A Landau-level droplet of six bosons at L = 20 with Gaussian repulsion: bounds from smaller clusters

Six bosons in the plane are restricted to one Landau level, with orbitals of angular momentum 0, 1, 2, … and total angular momentum L = 20, which leaves 282 states. A pair of relative angular momentum m (even) has the energy V_m = (1/2)^m, as for a Gaussian potential in the lowest level. Bound the least interaction energy E.

Bounds are rounded outwards (lower ones down, upper ones up), the certificate's constant down, and the first term of each S(x) up. Gaps come from the printed numbers.

The energy is Σ V_m n_m, where n_m ≥ 0 is the mean number of pairs with that m, so conditions on the n_m bound it from below. The m of the 15 pairs sum to 6/2 times the part of L that isn't in the centre of mass, so Σ m n_m ≤ 6·20/2 = 60, a mean m ≤ 4. The optimum, on the convex hull of V_m, is n₄ = 15, with V₄ = 1/16, so E ≥ 15·(1/16) → 0.93.

The guiding-centre structure factor at wave number √x is a mean square. Averaged over directions, that says S(x) = 3 exp(x/2) + Σ n_m L_m(x) ≥ 0, with Laguerre's L_m. With the first term rounded up, that optimum has S(0.8) ≈ 4.48 + 15·(−0.604) ≈ −4.6. Imposing it at 19 points up to x = 5 gives 2.28, at n₂ ≈ 8.66, n₄ ≈ 1.28, n₆ ≈ 1.46 and n₈ ≈ 3.60 (rounded afterwards). The rounded certificate is V_m ≥ 0.4697 − 0.0564 m + 0.188 L_m(0.8) + 0.109 L_m(1) for m = 0, 2, …, 20, so E ≥ 15·0.4697 − 0.0564·60 − 0.188·4.48 − 0.109·4.95 ≥ 2.27. The unrounded certificate, which isn't printed, proves the stronger 2.28.

Clusters give another bound. Let e_k(M) be the least energy of k particles with angular momentum M. Any k of the six have the same energy per pair as the whole, and a mean internal M ≤ 20(k − 1)/5, so the lower convex hull of e_k over all M ≤ 20 bounds that energy. Only M near the mean are listed, but the hull also takes in the others, bounded by diagonalization or by the hull for k − 1.
k = 3, mean M ≤ 8: for M = 3 to 13, e₃ ≥ 1.3125, 1.3125, 1.1367, 0.5093, 0.5093, 0.4545, 0.2174, 0.2174, 0.2174, 0.0867, 0.0867. The hull rests on M = 6 and 9, so E ≥ (15/3)·[(1/3)·0.5093 + (2/3)·0.2174] ≥ 1.57.
k = 4, mean M ≤ 12: for M = 7 to 17, e₄ ≥ 2.1029, 1.6146, 1.6146, 1.5104, 1.3657, 0.7952, 0.7952, 0.7543, 0.6461, 0.4483, 0.4483. The hull rests on M = 12, so E ≥ (15/6)·0.7952 ≥ 1.98.
k = 5, mean M ≤ 16: for M = 11 to 20, e₅ ≥ 3.2006, 2.661, 2.5401, 2.3853, 1.9481, 1.891, 1.864, 1.753, 1.6504, 1.1015. The hull rests on M = 15 and 20, so E ≥ (15/10)·[(4/5)·1.9481 + (1/5)·1.1015] ≥ 2.66.

From above, the best single configuration, in the orbitals 0² 5⁴ (exponents are occupations), has n₀, n₂, …, n₁₄ ≈ 2.98, 5.82, 3.20, 0.70, 0.82, 1.48, 0, 0 and, from all its unrounded n_m, E ≤ 4.65. Diagonalization gives 1.18, 6.40, 2.69, 2.17, 1.47, 0.76, 0.28, 0.05 and E ≤ 2.99.
bound | largest matrix | E ≥ | gap/2.99 | time
pairs | 1 | 0.93 | 69% | –
pairs and S(x) | 1 | 2.28 | 24% | 2 ms
k = 3 | 21 | 1.57 | 47% | 10 ms
k = 4 | 72 | 1.98 | 34% | 10 ms
k = 5 | 192 | 2.66 | 11% | 30 ms

For L = 17 to 22, the best of these methods, rerun at each L, put E in [3.42, 3.92], [3.13, 3.52], [2.89, 3.48], [2.66, 2.99], [2.46, 2.94], [2.26, 2.84].